Laser alignment of 4-chlorobenzaldehyde at 5 GW/cm²

Treat 4-chlorobenzaldehyde (SMILES O=Cc1ccc(Cl)cc1), with the dihedral C–C–C–O near 0°, as a rigid rotor with polarizabilities 22.92, 14.72 and 8.39 Å³ along its principal axes of inertia a, b and c (B3LYP/def2-SVPD), in a linearly polarized, nonresonant laser. With no angular momentum about the polarization, a state is a function of the polarization's direction n = (x, y, z) in that frame. In GHz, with L = −i n×∇ on the unit sphere, rounded rotational constants, a coupling of 0.3163 per Å³·GW/cm² and an isotropic shift dropped,

H = 5.04 L_x² + 0.685 L_y² + 0.603 L_z² − 23x² − 10y².

Ignoring nuclear spin, bound the ground level E, the distance δ to the lowest level that is odd under n → −n, and the alignment ⟨x²⟩. All claims are about this model, not about experiment.

Bounds, including derived ones, are rounded outwards (lower ones down, upper ones up). Percentages come from the printed numbers.

Write X = x², Y = y² and Z = z², so that X + Y + Z = 1. Since ‖(iL_x − w·yz)ψ‖² ≥ 0, L_x² ≥ w(Z − Y) − w²YZ for any real w, and cyclically for the other axes. The choices w = (−0.52, 4.93, −4.4) give

5.04 L_x² ≥ −2.6208(Z − Y) − 1.362816YZ,
0.685 L_y² ≥ 3.37705(X − Z) − 16.6488565ZX,
0.603 L_z² ≥ −2.6532(Y − X) − 11.67408XY,

so H ≥ U ≈ −16.9698X − 10.0324Y − 5.9979Z − 1.3628YZ − 16.6489ZX − 11.6741XY. A quadratic on a triangle is lowest at a corner, or at a stationary point of an edge or of the inside. The corners give −16.9698, −10.0324 and −5.9979, and the stationary points −17.4537 at (0.83, 0, 0.17), −17.4502 at (0.797, 0.203, 0) and −17.4602 at (0.812, 0.092, 0.096). Hence E ≥ −17.461, where the potential alone gives −23.

The table shows what each square is worth, with the other w's optimized again. If the w's add to zero, U is the local energy of the exponential of a quadratic form, as in Barta's method. Slack is the distance to the best upper bound below, −16.898312871, relative to the zero-point energy 6.10.

choice | bound | slack
all three free | −17.461 | 9.2%
sum zero: (−0.52, 4.9, −4.38) | −17.462 | 9.2%
without 5.04 L_x² | −17.518 | 10%
without 0.685 L_y² | −19.35 | 40%
without 0.603 L_z² | −18.84 | 32%

Here the third free parameter gains almost nothing over Barta's form.

From above, |x|⁴ has ⟨x²⟩ = 9/11 and energy 1.288·16/7 − 23·9/11 − 10/11, so E ≤ −16.783, too high by 1.9% of the zero-point energy. To converge, keep the spherical harmonics of one parity up to degree J (Ritz's upper bound), and among the rest replace the potential by −23. That lowers H and leaves only degree J + 2 coupled, while higher degrees lie above 0.603(J + 4)(J + 5) − 23.

J (even, odd) | E | odd level | δ | time
0, 1 | [−22, −11] | [−19.7, −14.5] | [−9, 8] | 10 ms
2, 3 | [−17.8, −16.1] | [−17.02, −16.70] | [−1.0, 1.1] | 10 ms
4, 5 | [−16.914, −16.864] | [−16.8869, −16.8805] | [−0.023, 0.034] | 20 ms
6, 7 | [−16.89844, −16.89779] | [−16.885400, −16.885346] | [0.01239, 0.01310] | 20 ms
8, 9 | [−16.8983134, −16.8983097] | [−16.88539122, −16.88539100] | [0.0129184, 0.0129224] | 30 ms
10, 11 | [−16.898312883, −16.898312871] | [−16.885391195, −16.885391193] | [0.0129216, 0.0129217] | 40 ms

This passes the three squares at J = 4. Without the laser δ would be 1.288, so it is now 0.010 of that. E is concave in the coefficient 23 of −x², with slope −⟨x²⟩. It is at least −16.73721 at 22.8 and −17.05967 at 23.2, and at most −16.89831 midway. So (−16.73721 + 16.89831)/0.2 ≤ ⟨x²⟩ ≤ (−16.89831 + 17.05967)/0.2, and the a axis of 4-chlorobenzaldehyde has 0.8055 ≤ ⟨x²⟩ ≤ 0.8068. The last Ritz state has means (0.806, 0.102, 0.092) for (X, Y, Z), uncertified.

Gaps and ratios use the printed bounds unless stated. Intermediate decimals and uncertified values are each rounded from full precision.